37 spin-polarized electrons in a three-dimensional parabolic dot

N = 37 spin-polarized electrons have H = Σ½(pᵢ² + rᵢ²) + ΣV(rᵢⱼ) on ℝ³, in oscillator units, with V = 4/r for each of 666 pair distances r. This is Hooke's atom with ω = 1/16 in atomic units. E is the ground-state energy.

Bounds are rounded outwards (lower ones down, upper ones up). Gaps come from the printed numbers.

Filling shells gives 1 × 1.5 + 3 × 2.5 + 6 × 3.5 + 10 × 4.5 + 15 × 5.5 + 2 × 6.5 = 170.5 for V = 0, of which 169 is internal. Keeping fractions x of the internal kinetic energy and y of the trap leaves 169√(xy).

Tangent: convexity in r² gives 1/r ≥ 3/(2 × 5.5) − r²/(2 × 5.5³). Over 666 pairs that uses 37 × 4/5.5³ = 0.88956 of the trap, so E ≥ 1.5 + 169√0.11044 + 3996/5.5, at least 784.20.

Pairs: give them 0.4 of the kinetic energy and 0.94 of the trap, as 0.8p²/37 + 0.94r²/74 + 4/r each. Its levels are certified to be at least 1.1415 in odd states. So E ≥ 1.5 + 169√(0.6 × 0.06) + 666 × 1.1415 ≥ 793.80. Giving them everything, as Hall and Post do, yields 790.97.

Onsager: centre a countercharge 37 on the centre of mass, ρ = 0, filling a ball of radius 5.45. Its potential is at least 55.5(1 − ρ²/89.1075)/5.45, and its self-energy is 821.4/5.45. Spreading each electron in a ball of radius 5.45/∛37 costs at most 0.9∛37/5.45. As field energy is positive, ΣV + 0.91427 × ½Σρᵢ² ≥ 4 × (226.073 − 20.360) up to rounding, so E ≥ 1.5 + 169√0.08573 + 822.852, at least 873.83.

From above, average the C(21, 2) determinants of least quanta at internal frequency Ω. By relative quanta q, with 1/r in units of √(Ω/2π):
q | pairs | ⟨1/r⟩ | product
1 | 52197/256 | 4/3 | 271.859
3 | 15995/64 | 1 | 249.922
5 | 20279/128 | 5/6 | 132.025
7 | 3267/64 | 35/48 | 37.222
9 | 693/256 | 21/32 | 1.776
The sum is 692.804, so the energy is 1.5 + 84.5(Ω + 1/Ω) + 1105.555√Ω, and Ω = 0.27 gives E ≤ 911.75.

Relative to the shift 911.75 − 170.5, the gaps are 17% for the tangent, 16% for pairs and 5.1% for Onsager, so 873.83 ≤ E ≤ 911.75.

For other N:
N | free | tangent point | tangent bound | radius | Onsager | Ω | upper
18 | 66 | 4.4 | 235.51 | 4.35 | 253.42 | 0.35 | 269.31
36 | 164 | 5.45 | 749.08 | 5.4 | 833.77 | 0.27 | 870.27
38 | 177 | 5.5 | 819.99 | 5.5 | 914.62 | 0.27 | 953.96
74 | 429 | 6.8 | 2488.23 | 6.8 | 2839.58 | 0.22 | 2927.77